3 to 21 fermions held together by a power-law potential in two dimensions

N identical fermions move in the two-dimensional continuum at zero total momentum, with H = Σpᵢ²/2m + Σv(rᵢⱼ) over all pairs and v(r) = r^(3/2). Units are ħ = m = 1. All have the same spin. Bound the bottom E of the spectrum for N = 3, 6, 8 and 21.

Bounds are rounded outwards (lower ones down, upper ones up), with each boson energy in the summary rounded up. Gaps come from the printed numbers.

Pairs. At zero total momentum H is the sum over pairs of ap² + v with a = 2/N (Hall–Post), so an even pair is above that operator's lowest even level, and an odd pair above its lowest odd one. Here every pair is odd.
Stars. H is also half the sum, over each choice of a central particle, of the others moving independently around it in ap² + v with a = 1/(N − 1) (Lévy-Leblond). They must fill its levels by Pauli's rule. Let Fₙ be the sum of the lowest n states; labels such as 1p count the levels within a partial wave. A spin state with n particles then contributes [(N − n)Fₙ + nFₙ₋₁]/2.
Upper bounds come from determinants of oscillator orbitals, the lowest being exp(−r²/2s), filled in the order x, y, xx, xy, …. With Q quanta, their internal kinetic energy is (Q + (N − 1))/2s, and their potential energy is a sum of Talmi integrals Iₖ, the means of v in the densities r²ᵏ exp(−r²/2s). As v is concave in r², any tangent α + λr² lies above it, and that solvable problem bounds E from the same side (envelope theory).

N = 3. At a = 2/3 the even and odd levels are at least 1.583 and 2.936. So E ≥ 3 × 2.936 ≥ 8.808. At a = 1/2 the lowest states are at or above 1.400 (1s) and 2.595 (1p ×2), so E ≥ 1.5 F₂ = 1.5 × 3.995 ≥ 5.992. The determinant has Q = 2 and ⟨H⟩ = 2/s + 3I₁. At s = 0.529, I₀, I₁, … ≈ 0.958759, 1.67783, so ⟨H⟩ ≈ 3.7807 + 5.0335 and E ≤ 8.815. The tangent at r = 1.44 has α ≈ 0.4320 and λ ≈ 0.6250, so E ≤ 3α + 4√(6λ) ≤ 9.042.

N = 6. At a = 1/3 the even and odd levels are at least 1.176 and 2.181. So E ≥ 15 × 2.181 ≥ 32.71. At a = 1/5 the lowest states are at or above 0.945 (1s), 1.752 (1p ×2), 2.449 (2s) and 2.501 (1d ×2), so E ≥ 3 F₅ = 3 × 9.399 ≥ 28.19. The determinant has Q = 8 and ⟨H⟩ = 6.5/s + 15I₁ − 9I₂ + 9I₃. At s = 0.372, I₀, I₁, … ≈ 0.736249, 1.28844, 1.77160, 2.21450, so ⟨H⟩ ≈ 17.473 + 23.313 and E ≤ 40.79. The tangent at r = 1.37 has α ≈ 0.4009 and λ ≈ 0.6408, so E ≤ 15α + 13√(12λ) ≤ 42.07.

N = 8. At a = 1/4 the even and odd levels are at least 1.040 and 1.928. So E ≥ 28 × 1.928 ≥ 53.98. At a = 1/7 the lowest states are at or above 0.818 (1s), 1.517 (1p ×2), 2.120 (2s), 2.165 (1d ×2) and 2.727 (2p ×2), so E ≥ 4 F₇ = 4 × 13.029 ≥ 52.11. The determinant has Q = 14 and ⟨H⟩ = 10.5/s + (1807/64)I₁ − (463/16)I₂ + (1341/32)I₃ − (415/16)I₄ + (815/64)I₅. At s = 0.323, I₀, I₁, … ≈ 0.6622, 1.159, 1.594, 1.992, 2.365, 2.720, so ⟨H⟩ ≈ 32.51 + 43.37 and E ≤ 75.88. The tangent at r = 1.37 has α ≈ 0.4009 and λ ≈ 0.6408, so E ≤ 28α + 21√(16λ) ≤ 78.47.

N = 21. At a = 2/21 the even and odd levels are at least 0.687 and 1.275. So E ≥ 210 × 1.275 ≥ 267.7. At a = 1/20 the lowest states are at or above 0.521 (1s), 0.967 (1p ×2), 1.352 (2s), 1.381 (1d ×2), 1.739 (2p ×2), 1.775 (1f ×2), 2.097 (3s), 2.116 (2d ×2), 2.154 (1g ×2), 2.458 (3p ×2), 2.484 (2f ×2) and 2.523 (1h ×2), so E ≥ 10.5 F₂₀ = 10.5 × 36.641 ≥ 384.7. The determinant has Q = 70 and ⟨H⟩ ≈ 45/s + 1022.94 s^(3/4). At s = 0.198, ⟨H⟩ ≈ 227.273 + 303.633 and E ≤ 531.0. The tangent at r = 1.31 has α ≈ 0.3748 and λ ≈ 0.6553, so E ≤ 210α + 90√(42λ) ≤ 550.9.

Summary. The first bound puts every pair in the even level. The gap is between the best lower bound and the upper one, relative to the trial state's kinetic energy.
N | no Pauli rule | parity | stars | upper bound | gap
3 | 4.749 | 8.808 | 5.992 | 8.815 | 0.19% (parity)
6 | 17.64 | 32.71 | 28.19 | 40.79 | 46% (parity)
8 | 29.12 | 53.98 | 52.11 | 75.88 | 67% (parity)
21 | 144.2 | 267.7 | 384.7 | 531.0 | 64% (stars)
Subtracting the energy of a Gaussian state of as many bosons proves that antisymmetry costs at least 8.808 − 4.757 = 4.051 for N = 3, 32.71 − 17.68 = 15.03 for N = 6, 53.98 − 29.16 = 24.82 for N = 8 and 384.7 − 144.7 = 240.0 for N = 21.